Weighted cluster bounds for the two-orbital Kanamori model on the square lattice at n = 2

Spin-½ electrons move on an infinite two-dimensional lattice. Each site i also has a second orbital, labelled i′. The bond vectors, in the lattice basis, are (1,0), (0,1). Each site has four bonds.

  H = Σ_bonds [−t T_ij − t′ T_i′j′] + Σ_sites [(U/2) q_i² + (U₂/2) q_i′² + ε′ q_i′ + U′ q_i q_i′ − J_H(2 S_i·S_i′ + (1/2) q_i q_i′ − P_ii′)],

with T_ij = Σ_σ (c†_iσ c_jσ + h.c.), q_i = n_i − 1, S_i the spin at i and P_ij = c†_i↑ c†_i↓ c_j↓ c_j↑ + h.c. Here t = 1, t′ = 0.2, U = 4, U₂ = 4, ε′ = 2, U′ = 2 and J_H = 1. There are n = 2 electrons per site, and e is the ground-state energy per site. How well do clusters of 2 to 4 sites bound e from below?

Bounds are rounded outwards (lower ones down, upper ones up), and levels are rounded down unless marked “about”. Unless stated otherwise, gaps and percentages come from the printed numbers.

Single bonds. Sharing each site's terms equally among its bonds writes H as a sum of two-site operators h.
  2 per cell: h = −T_12 − 0.2 T_1′2′ + 0.5(q_1² + q_1′² + q_2² + q_2′²) + 0.375(q_1 q_1′ + q_2 q_2′) − 0.5(S_1·S_1′ + S_2·S_2′) + 0.25(P_11′ + P_22′) + 0.5(q_1′ + q_2′). With N = 0 to 8 electrons the lowest levels are 1.75, −0.125, −1.5684, −1.7966, −1.7575, −0.8017, 1.625 − 0.025√2329 ≥ 0.4185, 1.875 and 3.75.
A bond holds N = 4 on average, and that level lies on the levels' lower convex hull, so e ≥ 2 × [−1.7575] = −3.5150.

Upper bounds come from trial states. Uncorrelated sites, filled at random so as to minimize just the on-site terms, have energy −0.5. A Hartree–Fock state in a doubled cell (local spins up to 0.49 per orbital, hardly any net spin) gives e ≤ −1.2029. Separate strips holding 4/5 of the bonds, in matrix-product states of bond dimension 50, give e ≤ −1.0480. A gap is the distance from a lower bound to −1.2029, relative to the energy −0.5 + 1.2029 = 0.7029 gained over the uncorrelated sites.

Anderson's clusters. Averaging a ground state over the lattice's symmetries keeps its energy and gives equivalent terms equal means. So if a cluster operator h has the same total coefficient, for each type of term, as one cell of H − μ Σ (q_i + q_i′), then e = ⟨h⟩, which is at least the lowest level λ of h over all sectors of particle number and Sᶻ. Each bound has its own best μ, and a cluster's means refer to a mixture of the lowest states of h with the right density. The table gives the lower bound on e when each total is shared equally, and when the shares are optimized. Sites are named by position, so 10 is the site at (1,0).
row | sites | shape | bonds | largest sector | equal weights | optimized | gap | seconds
(a) | 00 01 10 | path | 2 | 400 | −2.5056 | −2.3505 | 163% | 0.5
(b) | 00 01 10 11 | 4-ring | 4 | 4900 | −1.8308 | −1.8308 | 89% | 2
(c) | 00 01 02 11 | star | 3 | 4900 | −2.1531 | −1.8628 | 94% | 16

Number the sites as listed, from 1. Row (a) has bonds 12 13. In its certificate, at μ = 0.85, h is the sum over rows of the coefficient times the average of the operators.
operators | equal share | mean at equal shares (uncertified) | optimized coefficient, rounded
q_i², total 2:
  q_1² | 1/3 | 0.38 | 1.5
  q_2², q_3² | 2/3 | 0.24 | 0.5
q_i′², total 2:
  q_1′² | 1/3 | 0.09 | 1.09
  q_2′², q_3′² | 2/3 | 0.05 | 0.91
q_i q_i′, total 1.5:
  q_1 q_1′ | 1/3 | −0.01 | 1.61
  q_2 q_2′, q_3 q_3′ | 2/3 | −0.01 | −0.11
S_i·S_i′, total −2:
  S_1·S_1′ | 1/3 | 0.09 | −2.03
  S_2·S_2′, S_3·S_3′ | 2/3 | 0.16 | 0.03
P_ii′, total 1:
  P_11′ | 1/3 | −0.01 | 0.6
  P_22′, P_33′ | 2/3 | −0.004 | 0.4
q_i′, total 1.15:
  q_1′ | 1/3 | −0.0009 | 0.49
  q_2′, q_3′ | 2/3 | −0.0004 | 0.66
q_i, total −0.85:
  q_1 | 1/3 | 0.0007 | −0.61
  q_2, q_3 | 2/3 | 0.0005 | −0.24
The terms that leave no choice add −2(T_12 + T_13)/2 − 0.4(T_1′2′ + T_1′3′)/2.
With 0, 1, 2, … electrons the lowest levels are about 5.20, 0.97, −1.40, −1.91, −2.18, −2.350, −2.351, −2.344, −1.65, −0.75, 0.26, 2.58, 5.80. The proved minimum gives e ≥ −2.3512. A separate certificate, not shown, has less rounded coefficients, and its own minimum over all particle numbers gives −2.3505. Equal weights let ⟨q_1²⟩ exceed ⟨q_2²⟩ by 0.14, and the optimum brings both to about 0.37.

Reweighting (a) gains 0.1551, or 12% of its gap at equal weights. By the unrounded bounds of separate runs, reweighting only S_i·S_i′ gives 40% of that gain, only q_i² with q_i′² gives 26%, only q_i q_i′ gives 1%, only P_ii′ gives under 1% and only q_i′ with q_i gives under 1%. Reweighting all but S_i·S_i′ gives 77%, all but q_i² with q_i′² gives 54%, all but q_i q_i′ gives 80%, all but P_ii′ gives 98% and all but q_i′ with q_i gives 85%.

The gap 1.1476 of (a) splits among the terms of H by the difference of their uncertified means:
term | coefficient per site | mean in the bound | in the best trial state | part of the gap
T_ij | −2 | 1.27638 | 0.57705 | 1.399
T_i′j′ | −0.4 | 0.82176 | 0.16383 | 0.263
q_i² | 2 | 0.36933 | 0.18920 | −0.360
q_i′² | 2 | 0.19548 | 0.01354 | −0.364
q_i q_i′ | 1.5 | −0.07034 | 0.00000 | 0.106
S_i·S_i′ | −2 | 0.09485 | 0.19442 | −0.199
P_ii′ | 1 | −0.02314 | 0.00000 | 0.023
q_i′ | 2 | −0.14013 | 0.00000 | 0.280

Result: −1.8308 ≤ e ≤ −1.2029, a gap of 89%. The lower bound comes from row (b), by a separate certificate that is not shown.